Extinction rate of a population with dormancy

Each site of an infinite chain is empty (0) or holds a particle (active, A, or dormant, D). Strings of adjacent sites change as follows:
A → 0 at rate 1
A → D at rate 0.75
D → A at rate 1.5
A0 → AA and 0A → AA at rate 0.5 each
D → 0 at rate 1
AD → AA and DA → AA at rate 2 each
Bound the gap α above the empty state: the supremum of the rates at which the mean particle number decays exponentially from every finite start.

Bounds are rounded outwards (lower ones down, upper ones up). Percentages come from the printed bounds.

Let [w] count the occurrences of a pattern w, with * for any site, and let a prime denote the expected rate of change. Empty sites can be eliminated, as in [A0] = [A] − [AA] − [AD]. Then
[A]′ = −0.75[A] + 1.5[D] − [AA] + 1.5[AD] + 1.5[DA]
[D]′ = 0.75[A] − 2.5[D] − 2[AD] − 2[DA]
[AA]′ = [A] − 4.5[AA] + 3[AD] + 3[DA] + [A*A] − [AAA] + 3[ADA]
[AD]′ = 0.75[AA] − 6.25[AD] + 1.5[DD] + 0.5[A*D] − 0.5[AAD] − 2[ADA] + 1.5[ADD]
[DA]′ = 0.75[AA] − 6.25[DA] + 1.5[DD] − 2[ADA] + 0.5[D*A] − 0.5[DAA] + 1.5[DDA]
[DD]′ = 0.75[AD] + 0.75[DA] − 5[DD] − 2[ADD] − 2[DDA]

Lower bounds. These equations need not close. It is enough to find a combination F, at least a multiple of the particle number, with F′ ≤ −γF in every finite configuration; then α ≥ γ.
- F = 50[A] + 36[D] has F′ = −10.5[A] − 15[D] − 50[AA] + 3[AD] + 3[DA]. On the configurations A, D, AA, AD, DA, DD, −F′/F is 0.21, 0.42, 0.71, 0.26, 0.26, 0.42. In general −F′ − 0.21F = 1.44[D] + 3[0D] + 50[AA] + 3[D0] + 6[DD] ≥ 0, so α ≥ 0.21.
- F = 50[A] + 38[D] − 16[AA] − 9[AD] − 9[DA] − 6[DD] = 34[A] + 32[D] + 9[0A] + 6[0D] + 7[A0] + 4[AD] has F′ = −25[A] − 20[D] + 8.5[AA] + 2.75[AD] + 2.75[DA] + 3[DD] − 16[A*A] − 4.5[A*D] + 16[AAA] + 4.5[AAD] − 12[ADA] − 1.5[ADD] − 4.5[D*A] + 4.5[DAA] − 1.5[DDA]. On the configurations A, D, AA, AD, DA, DD, −F′/F is 0.50, 0.53, 0.49, 0.53, 0.53, 0.53. In general −F′ − 0.48F = 0.18[A] + 1.64[D] + 0.82[A0] + 2.51[AD] + 1.69[DA] + 0.12[0D0] + 0.12[0DD] + 16[A0A] + 4.5[A0D] + 27.88[ADA] + 6[ADD] + 4.5[D0A] + 5.88[DDA] ≥ 0, so α ≥ 0.48.

Upper bounds. Ending the process once its particles span more than 2 sites only speeds the decay. The shapes A, D, AA, AD, DA, DD then have the generator G = [[−2.75,0.75,1,0,0,0], [1.5,−2.5,0,0,0,0], [2,0,−4.5,0.75,0.75,0], [1,1,3.5,−6.75,0,0.75], [1,1,3.5,0,−6.75,0.75], [0,2,0,1.5,1.5,−5]]. The vector f = (42, 41, 44, 48, 48, 56) has −Gf = (40.75, 39.5, 42, 45, 45, 54) ≤ 0.971f, so α ≤ 0.971. Widths 1, 2, 3, 5, 7 with f optimized give 1.56, 0.964, 0.718, 0.566, 0.5325 (the last in 2 s).

An F with F′ ≥ −γF likewise gives α ≤ γ. Linear programs over the patterns up to each length, verified in integers, give:
length | α ≥ | α ≤ | seconds
1 | 0.213 | 1.00 | 0.2
2 | 0.505 | 0.668 | 0.2
3 | 0.520 | 0.580 | 0.3
4 | 0.5224 | 0.548 | 0.8
5 | 0.5228 | 0.534 | 11

So 0.5228 ≤ α ≤ 0.5325, a width of 1.8% of the upper bound. Counts of single sites reach 40% of the upper bound.